Counting the levels of a donor with a Gaussian central cell

In the continuum in three dimensions, H = −½∇² + V(r) in atomic units, with V(r) = −1/r − 2e^(−r²). For E = −0.01, −0.02 and −0.04, limit the number N(ℓ) of levels below E with angular momentum ℓ, and the total Σ(2ℓ + 1)N(ℓ).

Limits and their constants are rounded outwards to the digits shown (lower ones down, upper ones up), before being turned into whole counts; bounds on q may have an extra margin. The tables' limits and the percentages come from the printed numbers.

In t = ln r, N(ℓ) counts the levels of −d²/dt² − q below −λ², where λ = ℓ + ½ and q = r²(E − V)/0.5. At E = −0.01, q = 2r − 0.02r² + 4r²e^(−r²), which peaks at r ≈ 50 and vanishes at 100. As q ≤ 50.01 ≤ 7.5², only ℓ ≤ 6 can count (Hardy). Each nodal interval needs its own share of ∫q₊^p dt, where q₊ = max(q, 0) (Bargmann for p = 1, otherwise Glaser–Martin–Grosse–Thirring):
∫q₊ dt ≈ 102.00, times 1/2, gives N ≤ 51.01/λ
∫q₊² dt ≈ 3342.3, times 3/16, gives N ≤ 626.7/λ³
∫q₊⁴ dt ≈ 5714400, times 945/8192, gives N ≤ 659200/λ⁷
∫√q₊ dt ≈ 22.981, times 2/π, gives N ≤ 14.64, as V is monotonic (Calogero–Cohn)
Solvable wells in t, with y ∝ r^b, give both limits. Morse's c + A(2y − y²) has ⌈(√A − √(λ² − c))/|b| − ½⌉ levels. A negative count means none. Interval arithmetic proves:
(a) Aimed at ℓ = 0, y = r/50 allows q ≥ 50(2y − y²), so N ≥ ⌈6.571 − λ⌉.
(b) Aimed at ℓ = 4, y = r/50 allows q ≤ 2.01 + 48(2y − y²), so N ≤ ⌈6.429 − √(λ² − 2.01)⌉ for λ² > 2.01.
(c) Aimed at ℓ = 0, y = (r/50)^(3/4) allows q ≤ 0.01 + 50(2y − y²), so N ≤ ⌈8.929 − 4√(λ² − 0.01)/3⌉.
The table has the three integral limits that depend on λ, which are to be rounded down, and the lettered ones, which are to be rounded up. Then come the range that all the limits prove, Calogero and Cohn's included, and the true N from a validated node count.
ℓ | p=1 | p=2 | p=4 | (a) | (b) | (c) | proved | N
0 | 102.1 | 5020 | 84400000 | 6.07 | none | 8.28 | 7–9 | 7
1 | 34.1 | 186 | 38600 | 5.07 | 5.94 | 6.94 | 6 | 6
2 | 20.5 | 40.2 | 1090 | 4.07 | 4.37 | 5.60 | 5 | 5
3 | 14.6 | 14.7 | 103 | 3.07 | 3.23 | 4.27 | 4 | 4
4 | 11.4 | 6.88 | 17.7 | 2.07 | 2.16 | 2.94 | 3 | 3
5 | 9.28 | 3.77 | 4.33 | 1.07 | 1.12 | 1.60 | 2 | 2
6 | 7.85 | 2.29 | 1.35 | 0.07 | 0.09 | 0.27 | 1 | 1
The total, 140, is bracketed by 7 + 18 + 25 + 28 + 27 + 22 + 13 = 140 and 9 + 18 + 25 + 28 + 27 + 22 + 13 = 142. For ℓ ≤ 6, Bargmann alone allows 691, and all the integrals 324. Numerically, as λ rises from ½, N drops at λ ≈ 0.91, 1.70, 2.57, 3.57, 4.57, 5.57 and 6.57. These have Σλ ≈ 25.46 and Σλ³ ≈ 620.0, which are 50% and 99% of their Lieb–Thirring limits, 51.01 and 626.7.

At E = −0.02, q = 2r − 0.04r² + 4r²e^(−r²), which peaks at r ≈ 25 and vanishes at 50.0. As q ≤ 25.01 ≤ 5.5², only ℓ ≤ 4 can count. The integrals are about 52.000, 842.26, 357290 and 16.477, so N ≤ 26.01/λ, 158.0/λ³, 41220/λ⁷ and 10.49.
(a) Aimed at ℓ = 0, y = r/25 allows q ≥ 25(2y − y²), so N ≥ ⌈4.500 − λ⌉.
(b) Aimed at ℓ = 3, y = r/25 allows q ≤ 2.01 + 23(2y − y²), so N ≤ ⌈4.296 − √(λ² − 2.01)⌉ for λ² > 2.01.
(c) Aimed at ℓ = 0, y = (r/25)^(3/4) allows q ≤ 0.01 + 25(2y − y²), so N ≤ ⌈37/6 − 4√(λ² − 0.01)/3⌉.
ℓ | p=1 | p=2 | p=4 | (a) | (b) | (c) | proved | N
0 | 52.1 | 1270 | 5280000 | 4.00 | none | 5.52 | 4–6 | 5
1 | 17.4 | 46.9 | 2420 | 3.00 | 3.81 | 4.18 | 3–4 | 4
2 | 10.5 | 10.2 | 67.6 | 2.00 | 2.24 | 2.84 | 2–3 | 3
3 | 7.44 | 3.69 | 6.41 | 1.00 | 1.10 | 1.51 | 1–2 | 2
4 | 5.78 | 1.74 | 1.11 | 0.00 | 0.03 | 0.17 | 0–1 | 1
The total, 55, is bracketed by 4 + 9 + 10 + 7 = 30 and 6 + 12 + 15 + 14 + 9 = 56.

At E = −0.04, q = 2r − 0.08r² + 4r²e^(−r²), which peaks at r ≈ 12 and vanishes at 25.0. As q ≤ 12.51 ≤ 4.5², only ℓ ≤ 3 can count. The integrals are about 27.000, 217.10, 22456 and 11.881, so N ≤ 13.51/λ, 40.71/λ³, 2591/λ⁷ and 7.57.
(a) Aimed at ℓ = 0, y = r/12 allows q ≥ 12(2y − y²), so N ≥ ⌈2.964 − λ⌉.
(b) Aimed at ℓ = 2, y = r/12 allows q ≤ 1.93 + 11(2y − y²), so N ≤ ⌈2.817 − √(λ² − 1.93)⌉ for λ² > 1.93.
(c) Aimed at ℓ = 0, y = (r/11)^(3/4) allows q ≤ 13(2y − y²), so N ≤ ⌈4.308 − 4λ/3⌉.
ℓ | p=1 | p=2 | p=4 | (a) | (b) | (c) | proved | N
0 | 27.1 | 326 | 332000 | 2.46 | none | 3.65 | 3–4 | 3
1 | 9.01 | 12.1 | 152 | 1.46 | 2.26 | 2.31 | 2–3 | 2
2 | 5.41 | 2.61 | 4.25 | 0.46 | 0.74 | 0.98 | 1 | 1
3 | 3.86 | 0.95 | 0.41 | −0.54 | −0.39 | −0.35 | 0 | 0
The total, 14, is bracketed by 3 + 6 + 5 = 14 and 4 + 9 + 5 = 18.

Where the rounded working above lands on a short decimal, the bound is taken one unit further out, to allow for the digits not shown.